Lower bounds from smaller clusters, for charges (−1, −1, −1, +3) of masses (2, 2, 2, 1) in a plane

Four point charges move in a continuous plane, with H = Σ pᵢ²/2mᵢ + Σᵢ<ⱼ qᵢqⱼ/rᵢⱼ and ħ = 1. Particles 1 to 4 have charges −1, −1, −1, +3 and masses 2, 2, 2, 1. E is the bottom of the spectrum, at zero total momentum. No exclusion principle is imposed, as if identical particles were bosons or all had different internal states. Labels such as 14 name groups of particles. Bound E by splitting H.

Bounds are rounded outwards (lower ones down, upper ones up). Gaps, and percentages of them, come from the printed numbers.

If H is split into pieces, E is at least the sum of their ground energies. An attraction −g/r with kinetic energy νk²/2, where the momentum k is conjugate to the separation, has the ground energy −2g²/ν. An isolated pair has ν = 1/mᵢ + 1/mⱼ:
attracting pairs | g | ν | energy alone
14, 24, 34 | 3 | 1.5 | −12

Drop the repulsions (12, 13, 23) and divide each particle's kinetic energy equally among its attractions. Rounded down, the pairs get ν₁₄ = ν₂₄ = ν₃₄ = 5/6, so E ≥ −2[3 × 9/(5/6)] = −64.800. Tuning the shares was found to gain under 1%.

At zero total momentum p₁ can be eliminated, and any combination Σcₙpₙ with cⱼ − cᵢ = 1 (and c₁ = 0) is conjugate to the separation of i and j. A semidefinite program picks
k₁₄ = 0.646p₂ + 0.646p₃ + p₄, ν₁₄ = 1.198
k₂₄ = −0.646p₂ + 0.354p₄, ν₂₄ = 1.198
k₃₄ = −0.646p₃ + 0.354p₄, ν₃₄ = 1.198
To three decimals, Σνk² is p₂² + p₃² + 1.498p₄² + p₂·p₃ + p₂·p₄ + p₃·p₄, and twice the kinetic energy is p₂² + p₃² + 1.5p₄² + p₂·p₃ + p₂·p₄ + p₃·p₄. Unrounded, the latter minus the former is positive semidefinite. So E ≥ −2[3 × 9/1.198] ≥ −45.076.

A triple can also keep part of a repulsion. Each takes a positive part of the kinetic form, which fixes its three ν (rounded here, with their shares of the isolated values; the rest of each is spent in triples that lack that pair). Its energy is at least inf (hφ)/φ for its Hamiltonian h and any φ > 0 (Barta). Here log φ is a polynomial of 255 terms in compactified distances, and Bernstein expansions verify the infimum. With optimized shares:
124 (and likewise 134, 234): potential −1.5/r₁₄ − 1.5/r₂₄ + 1/r₁₂, with ν₁₄ = 0.7093 (47%), ν₂₄ = 0.7093 (47%), ν₁₂ = 0.3231 (32%). Its pair 14 alone would have −6.344, and the triple is above −9.0692.
So E ≥ −3 × 9.0692 ≥ −27.208.

From above, 200 correlated Gaussians give E ≤ −25.840, in ball arithmetic. Relative to that energy:
pieces | E ≥ | gap | seconds
pairs, equal shares | −64.800 | 151% | –
pairs, mixed momenta | −45.076 | 74% | 0.02
triples | −27.208 | 5.3% | 43
Thus −27.208 ≤ E ≤ −25.840, from the row for triples. Triples close 93% of the gap that pairs leave.

The rest is uncertified. The triples' own trial energies add up to −26.936, so up to about 20% of their gap comes from bounding them, and the rest from the splitting. With the repulsions dropped, the best triples would give about −43.8. In the Gaussian state the repulsion is 13.0 (12, 13, 23), or 68% of the pairs' gap of 19.236.

The relaxations' optimal ⟨1/r⟩, beside the Gaussian state's:
pairs | coupling | pairs' optimum | triples' optimum | Gaussians
12, 13, 23 | +1 | dropped | 3.9 | 4.33
14, 24, 34 | −3 | 10.0 | 7.3 | 7.19